Three charges: a lower bound from the local energy, built term by term

Particles 1, 2 and 3 move with masses 1, 10 and 2 and charges −1, −1 and 1.5, and their centre of mass is at rest. The distances of 1 and 2 from 3 are a and b, and from each other u. Throughout, ∇² stands for Σ∇ᵢ²/mᵢ and ∇f·∇g for Σ∇ᵢf·∇ᵢg/mᵢ, summed over the moving particles. E is the ground-state energy. In units with ħ = 1, in which the Coulomb energy of unit charges at unit distance is 1,
  H = −∇²/2 + V, with V = −3/(2a) − 3/(2b) + 1/u.
A large variational calculation gives E ≈ −1.99560 (computed), and the continuum starts at −1.875. The task is to prove a lower bound without a basis set.

The configurations are |a − b| ≤ u ≤ a + b. The cosines of the triangle's angles at 1, 2 and 3 are c₁ = (a² + u² − b²)/(2au), c₂ = (b² + u² − a²)/(2bu) and c = (a² + b² − u²)/(2ab). The lowest state is unique and has no nodes, so it is a function of a, b and u. With Δ = ∇²,
  |∇a|² = 3/2, |∇b|² = 3/5, |∇u|² = 11/10, ∇a·∇b = c/2, ∇a·∇u = c₁, ∇b·∇u = c₂/10, Δa = 3/a, Δb = 6/(5b), Δu = 11/(5u).

The local energy of φ = exp(−S) is
  W = Hφ/φ = V + ΔS/2 − |∇S|²/2.
For any state ψ of this form, integration by parts gives ⟨ψ|H − W|ψ⟩ = ∫|∇ψ − ψ∇φ/φ|²/2 ≥ 0, so E ≥ inf W (Barta's inequality). Here S must be finite inside the region. It may have cusps, but no kink across a surface, which would add a delta function to W. W is concave in the coefficients of S, so optimizing them is a convex problem with one constraint for each configuration, and only a few constraints are active. Adding a multiple of f to S changes W at the rate Δf/2 − ∇S·∇f. It can raise the best bound by at most its coefficient times the sum of these rates, weighted by the active constraints' Lagrange multipliers. Limits are for ε → 0⁺. Where W diverges, the constraint is that its leading coefficient is not negative, and the rates are those of that coefficient. The rates use the printed coefficients. Multipliers and optimized values are only computed. The multipliers add up to 1, apart from those where W diverges, and negligible ones are left out. “Proved” means that W ≥ the bound, with its denominators cleared, was verified rigorously for all configurations by Bernstein subdivision. Proved bounds are rounded down, and the gaps and their percentages come from the bounds and E as printed.

Start with S = αa + βb + γu, for which
  W = 3(α − 1)/(2a) + 3(2β − 5)/(10b) + (11γ + 10)/(10u) − 3α²/4 − 3β²/10 − 11γ²/20 − αβc/2 − αγc₁ − βγc₂/10.
With γ = 0, β = 2.5 and α = 1, E ≥ −3.88 is proved, which leaves a gap of 1.9 to the computed E.
At the optimum, the active constraints are:
  (1) a = 1/ε + 1, b = 1, u = 1/ε (particle 1 far away, in line on the same side of 3): W → −3α²/4 − αβ/2 − αγ − 3β²/10 + βγ/10 − 11γ²/20 + 3β/5 − 3/2, multiplier 0.5
  (2) a = 1, b = 1/ε + 1, u = 1/ε (particle 2 far away, in line on the same side of 3): W → −3α²/4 − αβ/2 + αγ − 3β²/10 − βγ/10 − 11γ²/20 + 3α/2 − 3/2, multiplier 0.5
  (3) a = 1 + ε, b = ε, u = 1 (particle 2 at 3, in line on the same side of 3): εW → 3β/5 − 3/2, multiplier 2.8
  (4) a = ε, b = 1 + ε, u = 1 (particle 1 at 3, in line on the same side of 3): εW → 3α/2 − 3/2, multiplier 1.3
Constraint (1) lies on a = 1/ε + ℓ, b = ℓ, u = 1/ε for some ℓ, where
  W → 3(2β − 5)/(10ℓ) − 3(α + β/3 + 2γ/3)²/4 − 13(β − γ)²/60.

Each new term comes from a scan of simple ones, with constants sized from the variational wave function. Every candidate in turn is added, with all the coefficients roughly optimized, and one is picked by how much of the gap it closes, with a penalty for a long Δf. The other candidates shown are sampled afterwards, favouring those that gain, but leaving out any that beat it or nearly tie. Pairs of the candidates shown are tried too, though some may be skipped. A pair is kept only if it looks clearly better than those tried that include the term picked and have no tiny coefficient. The search also tries dropping a term that it added earlier, or changing any constant in it. These tries are reported only when they are adopted.

Round 1. About 170 candidates are tried for a term δf, including these:
  f = ab/(a + b + u), Δf = 6a/(5b(a + b + u)) + 3b/(a(a + b + u)) + c/(a + b + u) − a(12 + 5c + c₂)/(5(a + b + u)²) − 11ab/(5u(a + b + u)²) − b(6 + c + 2c₁)/(a + b + u)² + 2ab(16 + 5c + 10c₁ + c₂)/(5(a + b + u)³).
  f = b²/(a + u), Δf = 18/(5(a + u)) − 3b²/(a(a + u)²) − 11b²/(5u(a + u)²) − 2b(5c + c₂)/(5(a + u)²) + 2b²(13 + 10c₁)/(5(a + u)³).
  f = ln(1 + u), Δf = 11/(5u(1 + u)) − 11/(10(1 + u)²).
  f = (b − u)²/(1 + b + u), Δf = 12(b − u)/(5b(1 + b + u)) − 22(b − u)/(5u(1 + b + u)) + (17 − 2c₂)/(5(1 + b + u)) − 6(b − u)²/(5b(1 + b + u)²) − 11(b − u)²/(5u(1 + b + u)²) + 2(b − u)/(1 + b + u)² + (17 + 2c₂)(b − u)²/(5(1 + b + u)³).
  f = (b − u)²/(3 + b + u), Δf = 12(b − u)/(5b(3 + b + u)) − 22(b − u)/(5u(3 + b + u)) + (17 − 2c₂)/(5(3 + b + u)) − 6(b − u)²/(5b(3 + b + u)²) − 11(b − u)²/(5u(3 + b + u)²) + 2(b − u)/(3 + b + u)² + (17 + 2c₂)(b − u)²/(5(3 + b + u)³).
One more from the sample is left out, because its weighted sum of rates is unreliable.
With all the coefficients optimized again:
  f | rates at (1), (2), (3), (4) | weighted sum | best δ | bound
  ab/(a + b + u) | −0.7, −0.63, 0.3, 0.75 | 1.2 | 0.91 | −3.14
  b²/(a + u) | 0, −3.5, 0, −1.5 | −3.7 | −0.18 | −3.48
  ln(1 + u) | 0, 0, 0, 0 | 0 | no gain (meaning under about 1% of what is left to gain)
  (b − u)²/(1 + b + u) | 3.5, 0, −0.75, 0 | −0.35 | no gain
  (b − u)²/(3 + b + u) | 3.5, 0, −0.34, 0 | 0.80 | no gain
Keep ab/(a + b + u), so that S = αa + βb + γu + δab/(a + b + u).
With δ = 0.9, γ = 0.3, β = 2.05 and α = 0.64, E ≥ −3.15 is proved, which leaves a gap of 1.2.
At the optimum, the active constraints are:
  (1) a = 2/ε, b = 1/ε, u = 1/ε (both far away, in line on the same side of 3): W → −3α²/4 − αβ/2 − αγ − αδ/4 − 3β²/10 + βγ/10 − 3βδ/10 − 11γ²/20 + γδ/20 − 3δ²/40, multiplier 1
  (2) a = 1 + ε, b = ε, u = 1 (particle 2 at 3, in line on the same side of 3): εW → 0.6β + 0.3δ − 1.5, multiplier 1.8
  (3) a = 0.7ε, b = ε, u = 1.7ε (both at 3, in line on opposite sides of 3): the coefficient of 1/ε in W, multiplier 1.2

Round 2. About 170 candidates are tried for a term ηf, including these:
  f = 1/(1 + a + b), Δf = −3/(a(1 + a + b)²) − 6/(5b(1 + a + b)²) + (21 + 10c)/(5(1 + a + b)³).
  f = ln(30 + (a − b)²), Δf = 6(a − b)/(a(30 + (a − b)²)) − 12(a − b)/(5b(30 + (a − b)²)) + (21 − 10c)/(5(30 + (a − b)²)) + 2(10c − 21)(a − b)²/(5(30 + (a − b)²)²).
  f = ln(2 + a + b + u), Δf = 3/(a(2 + a + b + u)) + 6/(5b(2 + a + b + u)) + 11/(5u(2 + a + b + u)) − (16 + 5c + 10c₁ + c₂)/(5(2 + a + b + u)²).
  f = 1/(10 + a + b), Δf = −3/(a(10 + a + b)²) − 6/(5b(10 + a + b)²) + (21 + 10c)/(5(10 + a + b)³).
With all the coefficients optimized again:
  f | rates at (1), (2), (3) | weighted sum | best η | bound
  1/(1 + a + b) | 0, −0.15, −2.7 | −3.5 | −0.95 | −2.17
  ln(30 + (a − b)²) | 0, −0.039, 0 | −0.070 | no gain
  ln(2 + a + b + u) | 0, 0.15, 1.7 | 2.3 | 1.2 | −2.26
  1/(10 + a + b) | 0, −0.0050, −0.027 | −0.041 | −58 | −2.35
Keep 1/(1 + a + b), so that S = αa + βb + γu + δab/(a + b + u) + η/(1 + a + b).
With η = −0.9, δ = 1.71, γ = 0.5, β = 1.66 and α = 0.145, E ≥ −2.18 is proved, which leaves a gap of 0.18.
At the optimum, the active constraints are:
  (1) a = 0.82, b = 0.39, u = 1.01 (108° apart as seen from 3): multiplier 0.53
  (2) a = 3.2, b = 0.41, u = 2.79 (in line on the same side of 3): multiplier 0.45
  (3) a = 2/ε, b = 1/ε, u = 1/ε (both far away, in line on the same side of 3): W → −3α²/4 − αβ/2 − αγ − αδ/4 − 3β²/10 + βγ/10 − 3βδ/10 − 11γ²/20 + γδ/20 − 3δ²/40, multiplier 0.02
  (4) a = ε, b = 1/ε + ε, u = 1/ε (particle 1 at 3, particle 2 far away, in line on the same side of 3): εW → 3α/2 + 3δ/4 − 3/2, multiplier 0.1

Round 3. About 170 candidates are tried for a term ζf, including these:
  f = ln(50 + b² + u²), Δf = (2550 + 2a² + 37b² + 27u²)/(5(50 + b² + u²)²).
  f = (a − b)²/(3 + a + b), Δf = 6(a − b)/(a(3 + a + b)) − 12(a − b)/(5b(3 + a + b)) + (21 − 10c)/(5(3 + a + b)) − 3(a − b)²/(a(3 + a + b)²) − 6(a − b)²/(5b(3 + a + b)²) − 18(a − b)/(5(3 + a + b)²) + (21 + 10c)(a − b)²/(5(3 + a + b)³).
  f = ln(10 + u²), Δf = 33/(5(10 + u²)) − 22u²/(5(10 + u²)²).
  f = ln(10 + b² + u²), Δf = (510 + 2a² + 37b² + 27u²)/(5(10 + b² + u²)²).
With all the coefficients optimized again:
  f | rates at (1), (2), (3), (4) | weighted sum | best ζ | bound
  ln(50 + b² + u²) | 0.036, 0.014, 0, 0 | 0.025 | 0.76 | −2.158
  (a − b)²/(3 + a + b) | 0.70, −0.81, 0.094, −4.5 | −0.44 | −0.010 | −2.172
  ln(10 + u²) | 0.087, −0.020, 0, 0 | 0.037 | 0.75 | −2.152
  ln(10 + b² + u²) | 0.15, 0.010, 0, 0 | 0.084 | 0.52 | −2.138
Keep ln(10 + b² + u²), so that S = αa + βb + γu + δab/(a + b + u) + η/(1 + a + b) + ζ ln(10 + b² + u²).
With ζ = 0.5, η = −1, δ = 1.8, γ = 0.36, β = 1.6 and α = 0.12, E ≥ −2.143 is proved, which leaves a gap of 0.15.
At the optimum, the active constraints are:
  (1) a = 2.75, b = 0.34, u = 2.71 (80° apart as seen from 3): multiplier 0.44
  (2) a = 0.85, b = 0.39, u = 1.04 (108° apart as seen from 3): multiplier 0.35
  (3) a = 1.2, b = 6.6, u = 5.4 (in line on the same side of 3): multiplier 0.21
  (4) a = 1/ε + ε, b = ε, u = 1/ε (particle 2 at 3, particle 1 far away, in line on the same side of 3): εW → 0.6β + 0.3δ − 1.5, multiplier 0.21

Round 4. About 170 candidates are tried for a term κf, including these:
  f = (a − b)²/(1 + u), Δf = 6(a − b)/(a(1 + u)) − 12(a − b)/(5b(1 + u)) + (21 − 10c)/(5(1 + u)) − 11(a − b)²/(5u(1 + u)²) + 2(a − b)(c₂ − 10c₁)/(5(1 + u)²) + 11(a − b)²/(5(1 + u)³).
  f = (a − b)²/(10 + u), Δf = 6(a − b)/(a(10 + u)) − 12(a − b)/(5b(10 + u)) + (21 − 10c)/(5(10 + u)) − 11(a − b)²/(5u(10 + u)²) + 2(a − b)(c₂ − 10c₁)/(5(10 + u)²) + 11(a − b)²/(5(10 + u)³).
  f = au/(a + u), Δf = (11a⁴ + 10a³u − 10ab²u + 10au³ + 15u⁴)/(5au(a + u)³).
  f = ln(2 + a − b + u), Δf = 3/(a(2 + a − b + u)) − 6/(5b(2 + a − b + u)) + 11/(5u(2 + a − b + u)) − (16 − 5c + 10c₁ − c₂)/(5(2 + a − b + u)²).
  f = (u − a)³/(0.2 + b)², Δf = −9(u − a)²/(a(0.2 + b)²) + 33(u − a)²/(5u(0.2 + b)²) + 6(13 − 10c₁)(u − a)/(5(0.2 + b)²) − 12(u − a)³/(5b(0.2 + b)³) + 6(5c − c₂)(u − a)²/(5(0.2 + b)³) + 18(u − a)³/(5(0.2 + b)⁴).
  f = b²/(2 + a + u), Δf = 18/(5(2 + a + u)) − 3b²/(a(2 + a + u)²) − 11b²/(5u(2 + a + u)²) − 2b(5c + c₂)/(5(2 + a + u)²) + 2b²(13 + 10c₁)/(5(2 + a + u)³).
  f = (a − b)²/(10 + a + b), Δf = 6(a − b)/(a(10 + a + b)) − 12(a − b)/(5b(10 + a + b)) + (21 − 10c)/(5(10 + a + b)) − 3(a − b)²/(a(10 + a + b)²) − 6(a − b)²/(5b(10 + a + b)²) − 18(a − b)/(5(10 + a + b)²) + (21 + 10c)(a − b)²/(5(10 + a + b)³).
With all the coefficients optimized again:
  f | rates at (1), (2), (3), (4) | weighted sum | best κ | bound
  (a − b)²/(1 + u) | −0.54, 1.4, −1.7, −1.2 | −0.36 | −0.15 | −2.109
  (a − b)²/(10 + u) | −0.15, 0.29, −0.58, −1.2 | −0.34 | −0.052 | −2.131
  au/(a + u) | −0.23, 0.22, −0.67, 0 | −0.16 | −0.025 | −2.134
  ln(2 + a − b + u) | −0.20, 0.056, 0.68, 0 | 0.074 | 0.27 | −2.125
  (u − a)³/(0.2 + b)² | −0.25, 0.75, 3.7, 0 | 0.93 | 0.0081 | −2.133
  b²/(2 + a + u) | 0.11, 0.19, −2.2, 0 | −0.35 | −0.16 | −2.114
  (a − b)²/(10 + a + b) | −0.14, 0.28, −0.15, −1.8 | −0.37 | no gain
Keep (a − b)²/(1 + u), so that S = αa + βb + γu + δab/(a + b + u) + η/(1 + a + b) + ζ ln(10 + b² + u²) + κ(a − b)²/(1 + u).
With κ = −0.15, ζ = 0.65, η = −0.8, δ = 0.86, γ = 0.2, β = 1.837 and α = 0.324, E ≥ −2.113 is proved, which leaves a gap of 0.12.
At the optimum, the active constraints are:
  (1) a = 1.5, b = 0.3, u = 1.5 (84° apart as seen from 3): multiplier 0.42
  (2) a = 3.83, b = 0.22, u = 4.05 (in line on opposite sides of 3): multiplier 0.23
  (3) a = 1.007/ε, b = 1.08/ε, u = 0.087/ε (both far away, 3° apart as seen from 3): multiplier 0.17
  (4) a = 0.6, b = 4.1, u = 3.5 (in line on the same side of 3): multiplier 0.13
  (5) a = 1/ε², b = 1/ε, u = 1/ε² + 1/ε (both far away, in line on opposite sides of 3): multiplier 0.05

Round 5. About 170 candidates are tried for a term νf, including these:
  f = (a − b)²/(3 + u), Δf = 6(a − b)/(a(3 + u)) − 12(a − b)/(5b(3 + u)) + (21 − 10c)/(5(3 + u)) − 11(a − b)²/(5u(3 + u)²) + 2(a − b)(c₂ − 10c₁)/(5(3 + u)²) + 11(a − b)²/(5(3 + u)³).
  f = (u − a)/(0.5 + b), Δf = −3/(a(0.5 + b)) + 11/(5u(0.5 + b)) − 6(u − a)/(5b(0.5 + b)²) + (5c − c₂)/(5(0.5 + b)²) + 6(u − a)/(5(0.5 + b)³).
  f = b(u − a)/(2 + a + u).
  f = ln(2 + b), Δf = 6/(5b(2 + b)) − 3/(5(2 + b)²).
  f = ln(2 + b²), Δf = 18/(5(2 + b²)) − 12b²/(5(2 + b²)²).
  f = ln(10 + (b − u)²), Δf = 12(b − u)/(5b(10 + (b − u)²)) − 22(b − u)/(5u(10 + (b − u)²)) + (17 − 2c₂)/(5(10 + (b − u)²)) + 2(2c₂ − 17)(b − u)²/(5(10 + (b − u)²)²).
  f = ln(0.5 + b²), Δf = 18/(5(0.5 + b²)) − 12b²/(5(0.5 + b²)²).
With all the coefficients optimized again:
  f | rates at (1), (2), (3), (4), (5) | weighted sum | best ν | bound
  (a − b)²/(3 + u) | 0.10, 0.19, 0.61, −2.3, 5.6 | 0.17 | 0.12 | −2.102
  (u − a)/(0.5 + b) | 0.010, −3.5, 0, 0.28, 0 | −0.76 | −0.038 | −2.103
  b(u − a)/(2 + a + u) | −0.0057, 0.055, 2.3, −0.99, 0 | 0.27 | 0.083 | −2.104
  ln(2 + b) | 0.16, 0.51, 0, −0.25, 0 | 0.15 | 0.20 | −2.097
  ln(2 + b²) | 0.41, 0.55, 0, −0.66, 0 | 0.21 | 0.067 | −2.100
  ln(10 + (b − u)²) | 0.0049, −0.60, 0, −0.12, 0 | −0.15 | −0.087 | −2.100
  ln(0.5 + b²) | 1.2, 1.9, 0, −0.72, 0 | 0.85 | 0.039 | −2.086
Keep ln(0.5 + b²), so that S = αa + βb + γu + δab/(a + b + u) + η/(1 + a + b) + ζ ln(10 + b² + u²) + κ(a − b)²/(1 + u) + ν ln(0.5 + b²).
With ν = 0.04, κ = −0.16, ζ = 0.7, η = −0.8, δ = 0.86, γ = 0.14, β = 1.785 and α = 0.33, E ≥ −2.089 is proved, which leaves a gap of 0.093.

So far, S = 0.33a + 1.785b + 0.14u + 0.86ab/(a + b + u) − 0.8/(1 + a + b) + 0.7 ln(10 + b² + u²) − 0.16(a − b)²/(1 + u) + 0.04 ln(0.5 + b²)
gives E ≥ −2.089. The gap is 5.0% of the first one, and 77% of the binding energy. Optimized, all the terms give −2.086, and leaving out one that was added earlier would give:
  without ab/(a + b + u): −2.175
  without 1/(1 + a + b): −3.00
  without ln(10 + b² + u²): −2.127
  without (a − b)²/(1 + u): −2.133

The search went further. Those steps are left out, as each gained little or was not proved, but they did lead to a better bound. The best one proved is E ≥ −2.084, which leaves a gap of 0.088, and comes from
  S = 0.33a + 1.815b + 0.04u + 0.86ab/(a + b + u) − 0.7/(1 + a + b) + ln(10 + b² + u²) − 0.15(a − b)²/(1 + u) + 0.02 ln(0.5 + b²) − 0.1b²/(2 + a + u).